Band bottom of a hexagonal array of quantum dots with space group P6̄m2

A particle in the infinite continuum has H = −∇²/(4π²) + V. The cell is spanned by two unit vectors 120° apart and a perpendicular one of length 0.8. With centres in fractional coordinates, V = −5 in a ball of radius 0.27 centred at (0, 0, 1/2); V = −2.5 in a ball of radius 0.21 centred at (1/3, 2/3, 0); and V = 0 elsewhere. Bound its least energy E₀.

Bounds are rounded outwards (lower ones down, upper ones up), and each term in a sum's upper bound is rounded up. Percentage widths come from the printed numbers.

The balls fill f = (4π/3)×0.27³/(0.8×√3/2) ≈ 0.1190034 and (4π/3)×0.21³/(0.8×√3/2) ≈ 0.055992 of the cell. So ⟨V⟩ ≈ −0.734997, its variance is σ² ≈ 2.785, and −5 ≤ E₀ ≤ −0.73. Wave vectors are listed in the reciprocal basis, so exp(2πi G·r) is periodic for integers G = (h, j, l), and |G|² = (4/3)[h² + hj + j² + 1.171875l²]. The ground state is periodic, and every wave but the constant has kinetic energy t = |G|² ≥ 4/3. Temple's bound fails, since 4/3 − 5 doesn't exceed ⟨V⟩. Capping all those t at 4/3 lowers H to 4/3 + V minus 4/3 times the projector on the constant. So E is a lower bound if 4/3 + V − E is positive, with harmonic mean at least 4/3. At E = −3.88 that mean is 1/(0.1190034/(4/3 − 1.12) + 0.055992/(4/3 + 1.38) + 0.8250046/(4/3 + 3.88)) ≈ 1.357.

The Fourier coefficients are V(G) = Σ V f F S, where F = 3(sin x − x cos x)/x³ at x = 2π|G| × radius, and S is the mean of exp(−2πi G·r) over the centres. Let w sum |V(G)|² over a set of equivalent G, so that by Parseval the w total σ². Off the constant, H ≥ t − 5, so by the Schur complement any E below −11/3 with Σ w/(t − 5 − E) ≤ ⟨V⟩ − E is a lower bound. Try E = −4, with F and w calculated from unrounded values:

G | count | t | x | F | S | w | w/(t − 1) ≤
(1, 0, 0) | 6 | 4/3 | 1.96, 1.52 | 0.665, 0.786 | 1, −0.5 − 0.866i | 0.75146 | 2.255
(0, 0, 1) | 2 | 1.5625 | 2.12, 1.65 | 0.617, 0.753 | −1, 1 | 0.1369 | 0.244
(1, 0, 1) | 12 | 139/48 | 2.89, 2.25 | 0.380, 0.579 | −1, −0.5 − 0.866i | 0.91108 | 0.481
(1, 1, 0) | 6 | 4 | 3.39, 2.64 | 0.233, 0.456 | 1, 1 | 0.24646 | 0.083
(2, 0, 0) | 6 | 16/3 | 3.92, 3.05 | 0.105, 0.332 | 1, −0.5 + 0.866i | 0.01881 | 0.005
(1, 1, 1) | 12 | 5.5625 | 4.00, 3.11 | 0.087, 0.313 | −1, 1 | 0.000754 | 0.001
(0, 0, 2) | 2 | 6.25 | 4.24, 3.30 | 0.041, 0.259 | 1, 1 | 0.007319 | 0.002
(2, 0, 1) | 12 | 331/48 | 4.45, 3.46 | 0.006, 0.214 | −1, −0.5 + 0.866i | 0.01212 | 0.003

The remaining 0.700, or 25% of σ², has t ≥ 91/12 and adds at most 0.107. The total, 3.181, is under ⟨V⟩ − E ≥ 3.265, so E₀ ≥ −4, which is worse than −3.88.

Now keep all waves below t = Λ, and write [g] for a function's matrix in them. Schur's bound subtracts ([V²] − [V]²)/(Λ − 5 − E) from [V]. Capping the kinetic energy at Λ replaces [V] by [1/(Λ + V − E)]⁻¹ − Λ + E, since a positive g is at least [1/g]⁻¹. Either way, E is a lower bound if t plus that matrix has no eigenvalue below E.

waves | Λ | Ritz (upper) | Schur | capped | width/(⟨V⟩ − E₀) | time
1 | 4/3 | −0.73 | −4.43 | −3.88 | 143% | 4 ms
21 | 4 | −2.54 | −3.87 | −3.18 | 29% | 5 ms
47 | 6.90 | −2.86 | −3.17 | −3.05 | 8.6% | 8 ms
149 | 14.1 | −2.914 | −2.995 | −2.977 | 2.9% | 50 ms
393 | 26.9 | −2.931 | −2.957 | −2.954 | 1.0% | 0.6 s
977 | 148/3 | −2.9363 | −2.9457 | −2.9452 | 0.40% | 9.1 s

So −2.9452 ≤ E₀ ≤ −2.9363. From 149 waves on, the width falls about as Λ^−1.6. The Ritz state has kinetic energy 1.5, and 89% and 0.032% of its weight in the two sets of balls, which fill 12% and 5.6%.

Second-order perturbation theory has Σw/t ≈ 0.5636 + 0.0876 + 0.3146 + 0.0616 + 0.0035 + 0.0001 + 0.0012 + 0.0018, plus at most 0.093. Its energy, in [−1.87, −1.76], is provably too high.

At other strengths:

V scaled by | ⟨V⟩ | capped, one wave | E₀ from 393 waves
−1 | 0.73 | 0.18 | [0.310, 0.316]
0.25 | −0.18 | −0.43 | [−0.286, −0.283]
1 | −0.73 | −3.88 | [−2.954, −2.931]
4 | −2.94 | −18.84 | [−17.41, −17.29]